Relaxation rate of a facilitated spin chain

In equilibrium the sites of an infinite chain independently hold 0 or 1, with probabilities 1/4 and 3/4. Site i is redrawn at rate 1 if at least one of the sets {i − 1, i + 3} and {i + 2, i + 3} holds only 1's, and is frozen otherwise. Bound the generator's gap Δ.

All bounds are rounded outwards (lower ones down, upper ones up). The percentage width comes from the printed bounds, as does the percentage after “at least”, which is rounded down.

Minus the generator is H = Σhᵢ, where hᵢ = g(1 − average over site i), and the rate g depends on the context, which is written with a dot for that site. A site with 111 on its right is always mobile, so that string can spread to free any site, and only constants are invariant.

On 2 free sites (in parentheses) between fixed ones, the nonzero blocks of H are
0(00,01)011 (and 11 more with this spectrum): [[3,−3], [−1,1]]/4, eigenvalues 0, 1
0(00,01,10,11)111 (and 2 more with this spectrum): [[6,−3,−3,0], [−1,4,0,−3], [−1,0,4,−3], [0,−1,−1,2]]/4, eigenvalues 0, 1 (×2), 2

On 3 free sites, the nonzero blocks of H are
0(000,001)011 (and 22 more with this spectrum): [[3,−3], [−1,1]]/4, eigenvalues 0, 1
0(000,001,010,011,100,101,110,111)111: [[6,−3,−3,0,0,0,0,0], [−1,7,0,−3,0,−3,0,0], [−1,0,4,−3,0,0,0,0], [0,−1,−1,5,0,0,0,−3], [0,0,0,0,6,−3,−3,0], [0,−1,0,0,−1,5,0,−3], [0,0,0,0,−1,0,4,−3], [0,0,0,−1,0,−1,−1,3]]/4, eigenvalues 0, 1/2, 1 (×2), 3/2 (×2), 2, …
0(001,011,101,111)110 (and 5 more with this spectrum): [[6,−3,−3,0], [−1,4,0,−3], [−1,0,4,−3], [0,−1,−1,2]]/4, eigenvalues 0, 1 (×2), 2
0(010,011,110,111)101: [[3,−3,0,0], [−1,4,0,−3], [0,0,3,−3], [0,−1,−1,2]]/4, eigenvalues 0, 1/2, 1, 3/2
1(000,001,010,011,100,101,110,111)111: [[9,−3,−3,0,−3,0,0,0], [−1,7,0,−3,0,−3,0,0], [−1,0,7,−3,0,0,−3,0], [0,−1,−1,5,0,0,0,−3], [−1,0,0,0,7,−3,−3,0], [0,−1,0,0,−1,5,0,−3], [0,0,−1,0,−1,0,5,−3], [0,0,0,−1,0,−1,−1,3]]/4, eigenvalues 0, 1 (×3), 2 (×3), 3

Upper bounds. A test function Σₓe^(ikx)uₓ gives Δ ≤ f/S, its Dirichlet form over its variance, per site. Below, [w] is 1 where the string w occurs and 0 elsewhere. For u = [0110] at k = 2π/3, f sums probability × rate × |change|² over one direction of each move that contributes: 01(1→0)001 27/4096 × 1/4 × 1; 01(1→0)011 81/4096 × 1/4 × 1; 011(1→0)001 81/16384 × 1/4 × 1; 011(1→0)011 243/16384 × 1/4 × 1; 011(1→0)101 243/16384 × 1/4 × 1; 011(1→0)111 729/16384 × 1/4 × 1. S is the Fourier sum of the covariances at all distances, and both come from unrounded values. The best few distinct bounds from each length of string, with k the best multiple of π/2 or π/3 for each u:
u | mean | covariance at distance 0, 1, … | k | S | f | Δ ≤
[0] | 1/4 | 3/16 | 0 | 3/16 | 135/1024 | 45/64
[01] | 3/16 | 39/256, −9/256 | π | 57/256 | 675/4096 | 225/304
[11] | 9/16 | 63/256, 27/256 | 0 | 117/256 | 1485/4096 | 165/208
[101] | 9/64 | 495/4096, −81/4096, 27/4096 | π | 711/4096 | 1107/8192 | 123/158
[111] | 27/64 | 999/4096, 567/4096, 243/4096 | 0 | 2619/4096 | 4617/8192 | 171/194
[0110] | 9/256 | 0.0339, −81/65536, −81/65536, 243/65536 | 2π/3 | 2871/65536 | 27/1024 | 192/319
[00000] | 1/1024 | 0.000976, 0.000243, 0.0000601, 0.0000143, … | 0 | 1695/1048576 | 135/131072 | 72/113
[000000] | 1/4096 | 0.000244, 0.0000610, 0.0000152, 3.76×10⁻⁶, … | 0 | 6813/16777216 | 135/524288 | 480/757
Optimizing u on 2, 3, 7, 9 sites (2, 4, 64, 256 parameters, 0.5 s) gives Δ ≤ 0.693, 0.675, 0.244, 0.214 at k = 0.

Lower bounds. Let εₘ be the least nonzero level of m consecutive terms with the worst fixed boundary. Terms more than 3 apart commute, so their products are ≥ 0, and ‖h‖ ≤ 1. Squaring the block and adding its translates, as Knabe did, then gives Δ ≥ (mεₘ − 3²)/(m − 3), which no length below makes positive. More flexibly, a semidefinite program makes Σᵢⱼhᵢhⱼ/(m − |i − j|) − γΣhᵢ/m + Y⊗1 − 1⊗Y ≥ 0 on the block, where Y acts on the excited states of m − 1 terms, within each class of strings that they connect. Over all translates Y cancels and only distant products are missing, so H² ≥ γH and Δ ≥ γ.
m | largest matrix | εₘ ≥ | that boundary | unknowns in Y | γ | seconds
4 | 16 | 0.3486 | 0…111 | 121 | fails (≈ −0.11) | 0.08
5 | 32 | 0.3294 | 0…111 | 529 | fails (≈ −0.068) | 0.3
6 | 64 | 0.2677 | 0…111 | 2177 | fails (≈ −0.027) | 5
7 | 128 | 0.2391 | 0…111 | 8752 | 0.0925 | 146
8 | 256 | 0.2264 | 0…111 | – | not run | 0.1

What mattered at m = 7. Each version of that inequality is limited by a worst block state (uncertified), whose products at distance 0, 1, … add up to about the best γ, in units of its energy. With Y = 0 it has 27, <1, 22, 28, 3, 9, 11% of its energy on successive terms, whereas Y forces equal shares.
version | % of its energy in the leading contexts | products by distance | γ
Y = 0 | 1·111: 40, 0·111: 32, 0·011: 11, 1·101: 8, the rest: 9 | 1.000, 0.021, −0.357, −0.903, 0.004, 0.010, 0.011 | none
no products beyond distance 3 | 1·111: 46, 0·111: 20, 1·011: 12, 1·101: 12, the rest: 10 | 1.000, 0.023, −0.172, −0.897 | none
full | 1·111: 43, 0·111: 20, 1·011: 12, 1·101: 12, the rest: 13 | 1.0000, 0.0235, −0.2069, −0.7606, 0.0020, 0.0093, 0.0252 | 0.0925

So 0.0925 ≤ Δ ≤ 0.214, a width of 57% of the upper bound. The level ε₈ exceeds Δ by at least 5.7%.